The Hartree–Fock weight in alanine, from energy moments

Alanine, C₃H₇NO₂, has the SMILES CC(N)C(=O)O, whose order numbers its heavy atoms. The conformer taken has these (x, y, z) in Å: C1 (0.14, −1.16, 1.06), C2 (−0.40, 0.05, 0.29), N3 (0.04, 1.30, 0.91), C4 (−0.10, −0.11, −1.21), O5 (−0.05, −1.16, −1.81), O6 (0.07, 1.09, −1.83), H on C1 (−0.18, −1.09, 2.11), H on C1 (1.24, −1.17, 1.04), H on C1 (−0.22, −2.09, 0.63), H on C2 (−1.50, 0.03, 0.35), H on N3 (−0.30, 2.09, 0.37), H on N3 (1.06, 1.35, 0.87), H on O6 (0.21, 0.88, −2.77). Ĥ is the Coulomb Hamiltonian of 36 electrons (12 more are frozen) in 19 orbitals: 7a² 8a² 9a² 10a² 11a² 12a² 13a² 14a² 15a² 16a² 17a² 18a² 19a² 20a² 21a² 22a² 23a² 24a² of Hartree–Fock (RHF) in cc-pVDZ, and the lowest of the 13 virtual combinations closest to the STO-3G space. Its rounded integrals define a finite-basis problem, not the continuum one. Energies are in mEh, with totals counted from E(RHF) = −321.897 Eh. The Fock levels are 7a −1464 (44% on O6), 8a −1361 (45% on O5), 9a −1197 (49% on N3), 10a −1012 (27% on C1), 11a −903 (23% on H), 12a −793, 13a −705, 14a −696, 15a −677 (32% on N3), 16a −623 (36% on O6), 17a −601 (34% on O6), 18a −587 (29% on H), 19a −530, 20a −522 (32% on C1), 21a −507 (34% on H), 22a −479 (49% on O5), 23a −477 (53% on O5), 24a −397 (59% on N3) and 25a 251 (61% on C4). Percentages are uncertified weights of orbitals on atoms (all H together) and, below, of vectors in excitations i → a of the RHF determinant (only the largest are listed).

ψ is the lowest of 190 ¹A states (in C₁), with energy E₀. Bound w = |⟨Φ|ψ⟩|², for the RHF determinant Φ, from its Lanczos coefficients a_k (diagonal) and b_k, which encode its energy moments, and a sharp floor under the second level. Bounds are rounded outwards. Widths are taken from the printed bounds; other table entries, intermediate steps and diagnostics use unrounded values.

As exceptions, (V/D)², the share of the variance and the share of the slack come from the printed numbers.

The second ¹A level (47% 22a → 25a), rounded down, is β = 245. A verified Cholesky factorization of Ĥ − β plus a rank-one term proves that only ψ lies below it (this step needs the whole matrix, and is not timed below). So w is Φ's whole weight below 245. These are the heaviest excitations in ψ, each with the norm V and mean energy D of its part of ĤΦ, and the first-order weight (V/D)² (all uncertified):
excitation | coupling V | energy D | (V/D)² | weight in ψ
23a² → 25a² | 95 | 940 | 0.010 | 0.0097
16a 23a → 25a² | 53 | 1182 | 0.0020 | 0.0037
16a² → 25a² | 57 | 1344 | 0.0018 | 0.0019
23a → 25a | 0 | – | 0 | 0.0014
21a 23a → 25a² | 35 | 1073 | 0.0011 | 0.0012

Their V² make up 64% of the variance, b₁² = 160.09². With a₁ = 0, Cantelli's inequality gives w ≥ 245²/(245² + 160.09²) ≈ 0.700. Next, a₂ = 1335.85, so the Ritz values are 667.925 ∓ √(667.925² + 160.09²) = −18.92 and 1354.77. As E₀ is below the first, averaging (Ĥ − 1354.77)² in Φ gives w ≤ (160.09² + 1354.77²)/1373.69² ≈ 0.987 (Gauss). For the other side, the pivots of the Lanczos matrix minus β start from d₁ = −245, with d₂ = 1335.85 − 245 + 160.09²/245 = 1195.5. Closing the chain with a* = β + b₂²/d₂ = 245 + 601.61²/1195.5 = 547.7 makes β an eigenvalue, with the levels −34.3, 245 and 1672.9 (Gauss–Radau) and the lowest eigenvector (1, −0.2140, 0.2212). No spectrum with these moments has less weight below β (Chebyshev–Markov–Stieltjes), so w ≥ 1/(1 + 0.2140² + 0.2212²) ≈ 0.913.

Repeating this for 8 steps (0.5 ms to find a_k and b_k), the lowest levels also enclose E₀ (Lehmann, Ritz). The last column uses the uncertified w = 0.97722:
k | a_k | b_k | d_k | a* | E₀ ≥ | E₀ ≤ | w ≥ | w ≤ | width/(1 − w)
1 | 0 | 160 | −245 | 140 | −104.7 | 0 | 0.700 | 1 | 13
2 | 1336 | 602 | 1195 | 548 | −34.3 | −18.9 | 0.913 | 0.987 | 3.2
3 | 2116 | 711 | 1568 | 568 | −23.8 | −21.5 | 0.967 | 0.981 | 0.61
4 | 1536 | 853 | 969 | 996 | −22.81 | −22.12 | 0.9735 | 0.9789 | 0.24
5 | 2058 | 830 | 1062 | 894 | −22.54 | −22.32 | 0.9758 | 0.9778 | 0.088
6 | 1995 | 415 | 1101 | 402 | −22.410 | −22.388 | 0.97703 | 0.97728 | 0.011
7 | 1459 | 599 | 1058 | 584 | −22.3974 | −22.3936 | 0.977183 | 0.977232 | 0.0022
8 | 1360 | 556 | 776 | 644 | −22.3956 | −22.3947 | 0.977207 | 0.977220 | 0.00057

At k = 3, 73% of the slack is in the lower bound, whose spectrum puts 0.017 at 245. The true second level has 4.6×10⁻⁹, and the heaviest excited levels have 0.0045 at 435 (85% 23a → 25a), 0.0029 at 1070 (12% 16a 23a → 25a²) and 0.0021 at 1076 (21% 16a 23a → 25a²), uncertified. Lowering β to 111 or 31 would leave w ≥ 0.937 or 0.780. Knowing E₀ = −22.40 would give Eckart's w ≥ 245/267.40 ≈ 0.916, and Gordon's w ≤ 1/(1 + (22.40/160.09)²) ≈ 0.981, and then [0.9685, 0.9785] at k = 2, [0.9756, 0.9776] at k = 3 and [0.97667, 0.97727] at k = 4.

Varying C4–O5 (moving its two sides rigidly), with new orbitals each time:
C4–O5 | b₁ | a₂ | b₂ | β | w ≥ (Cantelli) | w at k = 2 | w later | heaviest excitation
1.10 Å | 161 | 1455 | 595 | 297 | 0.772 | [0.941, 0.989] | [0.9811, 0.9834] at k = 4 | 0.23% 16a 22a → 25a²
1.21 Å | 160 | 1336 | 602 | 245 | 0.700 | [0.913, 0.987] | [0.9758, 0.9778] at k = 5 | 0.97% 23a² → 25a²
1.40 Å | 152 | 1254 | 595 | 185 | 0.598 | [0.875, 0.987] | [0.97042, 0.97126] at k = 6 | 1.7% 23a² → 25a²
1.60 Å | 132 | 1334 | 536 | 184 | 0.660 | [0.919, 0.991] | [0.9792, 0.9831] at k = 5 | 0.35% 23a² → 25a²
1.90 Å | 119 | 1362 | 500 | 180 | 0.696 | [0.939, 0.993] | [0.9867, 0.9897] at k = 4 | 0.22% 16a² → 25a²

So w is lower at 1.40 Å than at any other value shown.